Ranking seven arrangements of two electrons on three charges 3/4 at R = 4 bohr

Two electrons move in the continuum around fixed charges Z = 3/4, 3/4 and 3/4. In atomic units Ĥ is the sum of h = −∇²/2 − ΣZ/r for each electron and the Coulomb energies among the electrons and among the centres. With R = 4, the shapes are:
(a) X(1), X(2) and X(3) lie on a line in that order, with spacing R (D∞h)
(b) X(1), X(2) and X(3) lie on a line in that order, with spacings R and 5R/4 (C∞v)
(c) X(1), X(2) and X(3) lie on a line in that order, with spacings R and 3R/2 (C∞v)
(d) X(1), X(2) and X(3) lie on a line in that order, with spacings R and 2R (C∞v)
(e) X(1) and X(3) are each a distance R from X(2), at an angle of 90° (C2v, in the yz plane)
(f) X(1) and X(3) are each a distance R from X(2), at an angle of 120° (C2v, in the yz plane)
(g) X(1), X(2) and X(3) form an equilateral triangle of side R (D3h)
How are their lowest singlets and triplets ordered?

Bounds are rounded outwards (lower ones down, upper ones up). Widths come from the printed bounds.

Each shape's own Coulomb energy, and certified bounds on its lowest one-electron levels, are:

shape | centres' energy | lower bounds on the levels of h
(a) | 2·(9/16)/4 + (9/16)/8 = 0.3515625 | 1σg −0.6735, 1σu −0.5634, 2σg −0.4888
(b) | (9/16)/4 + (9/16)/5 + (9/16)/9 ≈ 0.316 | 1σ −0.6366, 2σ −0.5316, 3σ −0.4828
(c) | (9/16)/4 + (9/16)/6 + (9/16)/10 ≈ 0.291 | 1σ −0.6155, 2σ −0.5037, 3σ −0.4717
(d) | (9/16)/4 + (9/16)/8 + (9/16)/12 ≈ 0.258 | 1σ −0.5925, 2σ −0.4753, 3σ −0.4398
(e) | 2·(9/16)/4 + (9/16)/5.657 ≈ 0.381 | 1a₁ −0.7011, 1b₂ −0.5770, 2a₁ −0.5314
(f) | 2·(9/16)/4 + (9/16)/6.928 ≈ 0.362 | 1a₁ −0.6837, 1b₂ −0.5701, 2a₁ −0.5045
(g) | 3·(9/16)/4 ≈ 0.422 | 1a₁′ −0.7450, 1e′ −0.5780, 1a₂″ −0.3912

The electrons' repulsion is positive, so filling those levels gives a lower bound, called bare. Bazley's bound restores part of the repulsion, by the Cauchy–Schwarz inequality 1/r₁₂ ≥ (Q r₁₂ Q)⁻¹ on a set Q of orbital pairs. Correlated Gaussians give the upper bound. If that lies below Bazley's bound ρ on the next level of the same symmetry (or a later one, if several are treated together), their residual, weighted by the inverse kinetic energy, gives a third lower bound (Temple and Lehmann). The lowest singlet has no node and so is totally symmetric, while for other spins the lower bounds are taken over every symmetry and Gaussians are tried in the likeliest. The leading configurations' weights are uncertified. Energies below include the centres' own, unrounded. Each enclosure's width is divided by the difference between the table's highest and lowest upper bounds, and braces group overlapping enclosures.

singlet | lowest found | bare | Bazley | best enclosure | width
(a) | ¹Σg⁺ (1σg)² 57% | −0.996 | −0.714 | [−0.71017855, −0.71017598] | 0.0032%
(b) | ¹Σ⁺ (1σ)² 37% | −0.958 | −0.691 | [−0.6892959, −0.6892555] | 0.050%
(c) | ¹Σ⁺ 1σ 3σ 53% | −0.941 | −0.678 | [−0.6770502, −0.6770064] | 0.054%
(d) | ¹Σ⁺ 1σ 3σ 93% | −0.928 | −0.671 | [−0.6675611, −0.6675388] | 0.027%
(e) | ¹A₁ (1a₁)² 76% | −1.022 | −0.727 | [−0.72305210, −0.72304465] | 0.0091%
(f) | ¹A₁ (1a₁)² 65% | −1.005 | −0.717 | [−0.71393017, −0.71392462] | 0.0068%
(g) | ¹A₁′ (1a₁′)² 87% | −1.069 | −0.753 | [−0.74906092, −0.74905935] | 0.0019%

So (g) < (e) < (f) < (a) < (b) < (c) < (d), with (g) the lowest of these by at least 0.02600725. Of 21 comparisons with the upper bounds, the bare bounds settle 0, Bazley's 20 and the best 21. Without the centres' energy the order is (g) < (e) < (f) < (a) < (b) < (c) < (d).

triplet | lowest found | bare | Bazley | best enclosure | width
(a) | ³Σu⁺ 1σg 1σu 89% | −0.886 | −0.697 | [−0.69511128, −0.69511002] | 0.0036%
(b) | ³Σ⁺ 1σ 2σ 80% | −0.853 | −0.683 | [−0.6816180, −0.6815992] | 0.054%
(c) | ³Σ⁺ 1σ 2σ 52% | −0.829 | −0.675 | [−0.6740325, −0.6740172] | 0.044%
(d) | ³Σ⁺ 1σ 3σ 92% | −0.810 | −0.671 | [−0.66729229, −0.66728511] | 0.020%
(e) | ³B₂ 1a₁ 1b₂ 95% | −0.898 | −0.686 | [−0.68420478, −0.68420015] | 0.013%
(f) | ³B₂ 1a₁ 1b₂ 92% | −0.892 | −0.694 | [−0.69167165, −0.69166847] | 0.0091%
(g) | ³E′ 1a₁′ 1e′ 96% | −0.902 | −0.662 | [−0.66001595, −0.66001416] | 0.0051%

So (a) < (f) < (e) < (b) < (c) < (d) < (g), with (a) the lowest of these by at least 0.00343837. Of 21 comparisons with the upper bounds, the bare bounds settle 0, Bazley's 21 and the best 21. Without the centres' energy the order is (g) < (e) < (f) < (a) < (b) < (c) < (d).